A moment hierarchy for spins 3/2 on a polyhedron of 4 triangles, 3 quadrilaterals and 6 pentagons

All 16 sites have spin s = 3/2. H = Σ J Sᵢ·Sⱼ over 27 bonds:
J = 1 on the path 1–2–…–16, 1–10, 1–16, 2–15, 3–9, 4–9, 5–15, 6–14, 7–9, 8–13, 9–11, 12–16, 14–16
It has 4.3×10⁹ states and 6 site symmetries. Enclose its ground-state energy E₀.

Bounds are rounded outwards (lower ones down, upper ones up). Gaps and percentages come from the printed bounds.

Luttinger–Tisza. As a matrix, J + diag(μ) ⪰ 0 for μ = 2.58 on {1,2,5,6,12,13}, 1.64 on {3,4,7,8,10,11}, 2.6 on {9} and 2.67 on {14,15,16}. Then H + ½Σ μSᵢ² is a sum of squares, and E₀ ≥ −½Σ μ s(s+1) = −½(6×2.58×3.75 + 6×1.64×3.75 + 2.6×3.75 + 3×2.67×3.75) ≥ −67.369. With s² instead, unentangled states have ⟨H⟩ ≥ −40.422.

Or split H into solvable pieces and their symmetry images, and add up the minima. S(A) sums the spins on the sites A:
  0.5 S₁·S(2,10,16) ≥ −0.5×(3/2)×(9/2 + 1) = −4.125 [6 images]
  0.5 S₁·S(10,16) ≥ −0.5×(3/2)×(3 + 1) = −3; likewise S₂·S(3,15), S₅·S(4,15), S₆·S(7,14), S₁₂·S(11,16) and S₁₃·S(8,14)
  0.5 S(3,4,9)² ≥ 0.5×(1/2)×(3/2) = 0.375; likewise S(7,8,9)² and S(9,10,11)²
  0.5 S(14,15,16)² ≥ 0.5×(1/2)×(3/2) = 0.375
Pairs in several pieces get their full J: 2×0.5 = 1 on 1–2, 1–10, 1–16 (and pairs equivalent by symmetry). Subtract the squares' s(s+1) terms, 6×3.75 = 22.5. So E₀ ≥ −6×4.125 − 6×3 + 3×0.375 + 0.375 − 22.5 = −63.75. Luttinger–Tisza's optimum would make 0.5 S₁·S(2,10,16) ≈ −4.83, below its minimum.

Matrix-product states of spin 0 keeping 10, 30, 100 and 300 multiplets (25 s) certify E₀ ≤ −47.897, −49.224, −49.881 and −49.994. From below, minimize ⟨H⟩ over moments that obey ⟨O†O⟩ ≥ 0 for O in a growing span of operators, and two commutator conditions that any ground state meets. Quadratics are Sᵢ·Sⱼ, Sᵢ×Sⱼ and the symmetric traceless tensors SᵢᵃSⱼᵇ (also with i = j). Gaps are relative to the best trial energy, −49.994:
  the identity and the 16 spins, which is Luttinger–Tisza with the best μ (24 moments, <0.1 s): E₀ ≥ −67.253, gap 35%
  + quadratics on the 27 bonds (278 moments, 0.1 s): E₀ ≥ −53.536, gap 7.1%
  + quadratics on 78 pairs within distance 2 (1106 moments, 1 s): E₀ ≥ −52.922, gap 5.9%
  + quadratics on all 120 pairs (1280 moments, 4 s): E₀ ≥ −52.371, gap 4.8%
  + ⟨[H, Sᵢ·Sⱼ×Sₖ]⟩ = 0 (1280 moments, 3 s): E₀ ≥ −52.269, gap 4.6%
  + ⟨[O†, [H, O]]⟩ ≥ 0 (1280 moments, 12 s): E₀ ≥ −51.967, gap 3.9%
So −3.2480 ≤ E₀/16 ≤ −3.1246. Entanglement gains at least −40.422 + 49.994 = 9.572, and the enclosure's width, 1.973, is 21% of that.

The quadratics gain 14.882 in reaching −52.371. That bound falls to −53.966 (11% of the gain lost) without Sᵢ·Sⱼ, falls to −62.646 (69% of the gain lost) without Sᵢ×Sⱼ and falls to −52.435 (under 1% of the gain lost) without the tensors.

Uncertified mean ⟨Sᵢ·Sⱼ⟩ in the last relaxation (trial state in brackets), for 39 of the 120 pairs:
  distance 1: −2.50 (−2.44) on 3 pairs like 1–2, −2.38 (−2.31) on 6 pairs like 1–10, −2.22 (−2.22) on 6 pairs like 1–16, −1.90 (−1.86) on 3 pairs like 3–4, −1.14 (−0.96) on 6 pairs like 3–9, −1.44 (−1.36) on 3 pairs like 14–15
  distance 2: 1.39 (1.27) on 6 pairs like 1–3
  distance 3: −0.80 (−0.37) on 6 pairs like 1–4
The pieces' gap of 28% arises as the trial state's unrounded correlations give 0.5 S₁·S(2,10,16) ≈ −3.49 against −4.125, 0.5 S₁·S(10,16) ≈ −2.27 against −3, 0.5 S(3,4,9)² ≈ 1.8 against 0.375 and 0.5 S(14,15,16)² ≈ 1.5 against 0.375.

With ⟨H⟩ at most the trial energy, quadratics and commutators certify that in any ground state ⟨Sᵢ·Sⱼ⟩, averaged over the 6 pairs like 3–9, is in [−1.79, −0.43], out of [−3.75, 2.25]. Likewise S(S+1) ≤ 20.8, so the total spin is at most 4.